Ising chain, with J₁, J₃ and h

An infinite chain has spins σ = ±1. The energy is the sum over i of w = J₁σᵢ₋₁σᵢ + J₃σᵢ₋₃σᵢ − hσᵢ. Bound the least energy per site, E₀, over all sequences, for (J₁, J₃, h) = (−1, 2, 1), (3, −1, 1) and (2, −1, 4).

A sequence is a walk v → v′ on 8 states, the last three symbols, and w(x) is the cost of appending x. For any function u, u(v′) − u(v) telescopes, so E₀ ≥ min [w + u(v′) − u(v)] over all steps. Any cycle's mean cost is an upper bound, and the best u reaches the minimum mean cycle.

For (−1, 2, 1), no step is cheaper than appending + to −++, so E₀ ≥ −1 − 2 − 1 = −4. Howard's policy iteration chooses one step p from each state, at first the cheapest. It keeps the best cycle, reroutes the states that miss it, and solves u(v) = w − (cycle mean) + u(v′) along p. The next round takes the steps of least w + u(v′). The table gives each round's p, after rerouting, and its u.

v | w(+) | w(−) | p₁ | u₁ | p₂ | u₂ | p₃ | u₃ | p₄ | u₄ | p₅ | u₅
+++ | 0 | 0 | + | 0 | − | 6/5 | − | 0 | − | 0 | − | 0
++− | 2 | −2 | − | −14 | − | 0 | − | −7/3 | − | −7/3 | − | −7/3
+−+ | 0 | 0 | + | −4 | − | 26/5 | − | 4 | + | 2/3 | + | 2/3
+−− | 2 | −2 | − | −12 | − | 4/5 | − | −8/3 | − | −8/3 | − | −8/3
−++ | −4 | 4 | + | −4 | − | 26/5 | + | −5/3 | + | −5/3 | + | −5/3
−+− | −2 | 2 | + | −6 | − | 4 | − | 5/3 | − | 5/3 | + | 1
−−+ | −4 | 4 | + | −8 | + | 12/5 | + | −10/3 | + | −10/3 | + | −10/3
−−− | −2 | 2 | + | −10 | + | 8/5 | + | −3 | + | −3 | + | −3

Gaps are relative to the full range of the energy per site, from the minimum to the maximum mean cycle, 5.
Round 1: repeating (+) gives E₀ ≤ 0. The worst step, +++ → ++−, gives E₀ ≥ −14, a gap of 280%.
Round 2: repeating (−−++−) gives E₀ ≤ −6/5. The worst step, −++ → +++, gives E₀ ≥ −4 + 6/5 − 26/5 = −8, a gap of 136%.
Round 3: repeating (−−−+++) gives E₀ ≤ −7/3. The worst step, +−+ → −++, gives E₀ ≥ −5/3 − 4 = −17/3, a gap of 67%.
Round 4: repeating (−−−+++) gives E₀ ≤ −7/3. The worst step, −+− → +−+, gives E₀ ≥ −2 + 2/3 − 5/3 = −3, a gap of 13%.
Round 5: repeating (−−−+++) gives E₀ ≤ −7/3. Take u = u₅. Then no excess Δ = w + u(v′) − u(v) + 7/3 is negative:

v | u | Δ(+) | Δ(−)
+++ | 0 | 7/3 | 0
++− | −7/3 | 22/3 | 0
+−+ | 2/3 | 0 | 8/3
+−− | −8/3 | 11/3 | 0
−++ | −5/3 | 0 | 17/3
−+− | 1 | 0 | 2/3
−−+ | −10/3 | 0 | 32/3
−−− | −3 | 0 | 13/3

Δ vanishes along −−− → −−+ → −++ → +++ → ++− → +−− → −−−, which repeats (+++−−−), so E₀ = (J₁ − 3J₃)/3 = −7/3. No other cycle ties. A cheapest fault, …(+++−−−) ++++−−− (+++−−−)…, pays 7/3 on +++ → +++. Now vary h ≥ 0 alone. As E₀ is concave, certificates at the crossings and limits (not shown) prove the whole table.

a ground state | E₀ | range
(+++−−−) | −7/3 | 0 ≤ h ≤ 10/3
(+) | 1 − h | h ≥ 10/3

For (3, −1, 1), no step is cheaper than appending + to ++−, so E₀ ≥ −3 − 1 − 1 = −5.

v | w(+) | w(−) | p₁ | u₁ | p₂ | u₂
+++ | 1 | −1 | − | −2 | − | 4/3
++− | −5 | 5 | + | −3 | + | 0
+−+ | 1 | −1 | − | 0 | + | 8/3
+−− | −5 | 5 | + | −5 | + | −4/3
−++ | 3 | −3 | − | −4 | − | −2/3
−+− | −3 | 3 | + | −1 | + | 2
−−+ | 3 | −3 | − | −2 | − | 4/3
−−− | −3 | 3 | + | −3 | + | 2/3

Gaps are relative to the full range, 16/3.
Round 1: repeating (−+) gives E₀ ≤ −2. The worst step, +−+ → −++, gives E₀ ≥ 1 − 4 = −3, a gap of 19%.
Round 2: repeating (++−) gives E₀ ≤ −7/3. Take u = u₂. Then no excess Δ = w + u(v′) − u(v) + 7/3 is negative:

v | u | Δ(+) | Δ(−)
+++ | 4/3 | 10/3 | 0
++− | 0 | 0 | 6
+−+ | 8/3 | 0 | 2/3
+−− | −4/3 | 0 | 28/3
−++ | −2/3 | 22/3 | 0
−+− | 2 | 0 | 2
−−+ | 4/3 | 10/3 | 0
−−− | 2/3 | 0 | 16/3

Δ vanishes along ++− → +−+ → −++ → ++−, which repeats (++−), so E₀ = (3J₃ − J₁ − h)/3 = −7/3. No other cycle ties. A cheapest fault, …(++−) +−++− (++−)…, pays 2/3 on +−+ → −+−. Now vary h ≥ 0 alone.

a ground state | E₀ | range
(++−) | (−6 − h)/3 | 0 ≤ h ≤ 6
(+) | 2 − h | h ≥ 6

For (2, −1, 4), no step is cheaper than appending + to ++−, so E₀ ≥ −2 − 1 − 4 = −7.

v | w(+) | w(−) | p₁ | u₁
+++ | −3 | 3 | + | 0
++− | −7 | 7 | + | −2
+−+ | −3 | 3 | + | 2
+−− | −7 | 7 | + | 0
−++ | −1 | 1 | + | 2
−+− | −5 | 5 | + | 0
−−+ | −1 | 1 | + | 4
−−− | −5 | 5 | + | 2

Round 1: repeating (+) gives E₀ ≤ −3. Take u = u₁. Then no excess Δ = w + u(v′) − u(v) + 3 is negative:

v | u | Δ(+) | Δ(−)
+++ | 0 | 0 | 4
++− | −2 | 0 | 12
+−+ | 2 | 0 | 4
+−− | 0 | 0 | 12
−++ | 2 | 0 | 0
−+− | 0 | 0 | 8
−−+ | 4 | 0 | 0
−−− | 2 | 0 | 8

Δ vanishes along +++ → +++, which repeats (+), so E₀ = J₁ + J₃ − h = −3. The only other such cycle, (++−), shares no state with it, so there is no residual entropy. Now vary h ≥ 0 alone.

a ground state | E₀ | range
(++−) | (−5 − h)/3 | 0 ≤ h ≤ 4
(+) | 1 − h | h ≥ 4